The second electron miniband of an InGaAs-based superlattice with seven layers in 25.3 nm

At zero in-plane momentum, an electron's envelope u(z) has H = −(d/dz) p (d/dz) + V, with p = (38.1/m) meV nm² for a relative mass m. These model layers repeat without end:

layer | material | d (nm) | V (meV) | m
1 | In0.52Al0.48As | 0.8 | 520 | 0.075
2 | In0.53Ga0.47As | 6 | 0 | 0.043
3 | In0.52Al0.48As | 2 | 520 | 0.075
4 | In0.53Ga0.47As | 7 | 0 | 0.043
5 | InP | 2 | 240 | 0.08
6 | In0.52Al0.48As | 1.5 | 520 | 0.075
7 | In0.53Ga0.47As | 6 | 0 | 0.043

Enclose miniband 2 for all Bloch vectors, in meV.

All bounds are rounded outwards (lower ones down, upper ones up). Widths, gaps and percentages come from the printed bounds.

A free (Neumann) cut lets u jump, so it can only lower the levels. A hard (Dirichlet) one forces u = 0, and can only raise them. Neither leaves any dependence on the Bloch vector. Cutting all seven interfaces leaves boxes with levels V + p(jπ/d)², from j = 0 if free and j = 1 if hard. Here p ≈ 508.0, 886.0, 508.0, 886.0, 476.3, 508.0, 886.0 and pπ²/d² ≈ 7834, 242.9, 1253, 178.5, 1175, 2228, 242.9. Rounded outwards, the free levels start 0, 0, 0 and the hard ones 179, 243, 243.

Cutting through the middles of layers 1, 3 and 6 leaves three wells.

between layers | lowest free levels ≥ | lowest hard levels ≤
1 and 3 | 63.9 | 138.7, 568.6
3 and 6 | 63.2, 255.4 | 76.4, 314.9
6 and 1 | 59.9, 312.4 | 146.2

Sorted, these put miniband 2 in [63.2, 138.7] and miniband 3 above 63.9, which doesn't separate them.

Each level is certified by a count. A layer's solution with end values u and w gives ⟨H − E⟩ = a(u² + w²) − 2buw, where q = √(|E − V|/p), a = pq cot qd and b = pq/sin qd (hyperbolic if E < V). Adding these forms gives an exact Schur complement, a cyclic matrix in which neighbouring interfaces couple by −b (the last by +b if u is antiperiodic). So the levels below E number Σ ⌊qd/π⌋, over layers with E > V, plus that matrix's negative pivots (Wittrick–Williams).

By Floquet theory the bottom of miniband 2 is the second antiperiodic level. At E = 71.2, with p and q unrounded in the later columns:

layer | E − V | q | qd | a | b
1 | −448.8 | 0.9399 | 0.752 | 750.40 | 578.88
2 | 71.2 | 0.2835 | 1.701 | −32.85 | 253.31
3 | −448.8 | 0.9399 | 1.880 | 500.26 | 149.21
4 | 71.2 | 0.2835 | 1.984 | −110.22 | 274.29
5 | −168.8 | 0.5953 | 1.191 | 341.28 | 189.95
6 | −448.8 | 0.9399 | 1.410 | 538.03 | 247.96
7 | 71.2 | 0.2835 | 1.701 | −32.85 | 253.31

From the interface before layer 1, the diagonal is 717.55, 717.55, 467.41, 390.04, 231.06, 879.31, 505.18 and the corner entry 253.31. These rounded entries have pivots 718, 251, 211, 285, −33.2, 1965, 4.3, of the same signs as the exact ones, so the count is 0 + 1 = 1 and the bottom is above 71.2.

The top of miniband 2 is the second periodic level. At E = 76.4:

layer | E − V | q | qd | a | b
1 | −443.6 | 0.9345 | 0.748 | 749.11 | 579.49
2 | 76.4 | 0.2936 | 1.762 | −50.32 | 265.00
3 | −443.6 | 0.9345 | 1.869 | 497.86 | 150.06
4 | 76.4 | 0.2936 | 2.055 | −137.01 | 294.05
5 | −163.6 | 0.5861 | 1.172 | 338.35 | 191.22
6 | −443.6 | 0.9345 | 1.402 | 535.96 | 248.80
7 | 76.4 | 0.2936 | 1.762 | −50.32 | 265.00

From the interface before layer 1, the diagonal is 698.79, 698.79, 447.54, 360.85, 201.34, 874.31, 485.64 and the corner entry −265.00. These rounded entries have pivots 699, 218, 126, 182, −274, 1008, −5.1, of the same signs as the exact ones, so the count is 0 + 2 = 2 and the top is below 76.4.

Bisecting on the same count gives the levels for each choice of cut:

cut at | bottom ≥ | top ≤ | excess over the last row's width | time
every interface | 0 | 243 | 4702% | –
every barrier | 63.2 | 138.7 | 1392% | 0.3 s
middle of layer 1 only | 69.7 | 123.4 | 961% | 88 ms on average
middle of layer 2 only | 67.3 | 93.1 | 410% | –
middle of layer 3 only | 67.57 | 76.84 | 83% | –
middle of layer 4 only | 67.5 | 123.5 | 1007% | –
middle of layer 5 only | 70.5 | 83.8 | 163% | –
middle of layer 6 only | 70.12 | 77.70 | 50% | –
middle of layer 7 only | 69.9 | 94.9 | 394% | –
no cut | 71.29 | 76.35 | – | 86 ms

With no cut, the bottom is also at most 71.30 and the top at least 76.34, so the width lies in [5.04, 5.06]. Miniband 1 ends in [67.11, 67.12], so the gap below lies in [4.17, 4.19]. Miniband 3 starts in [123.59, 123.60], so the gap above lies in [47.24, 47.26].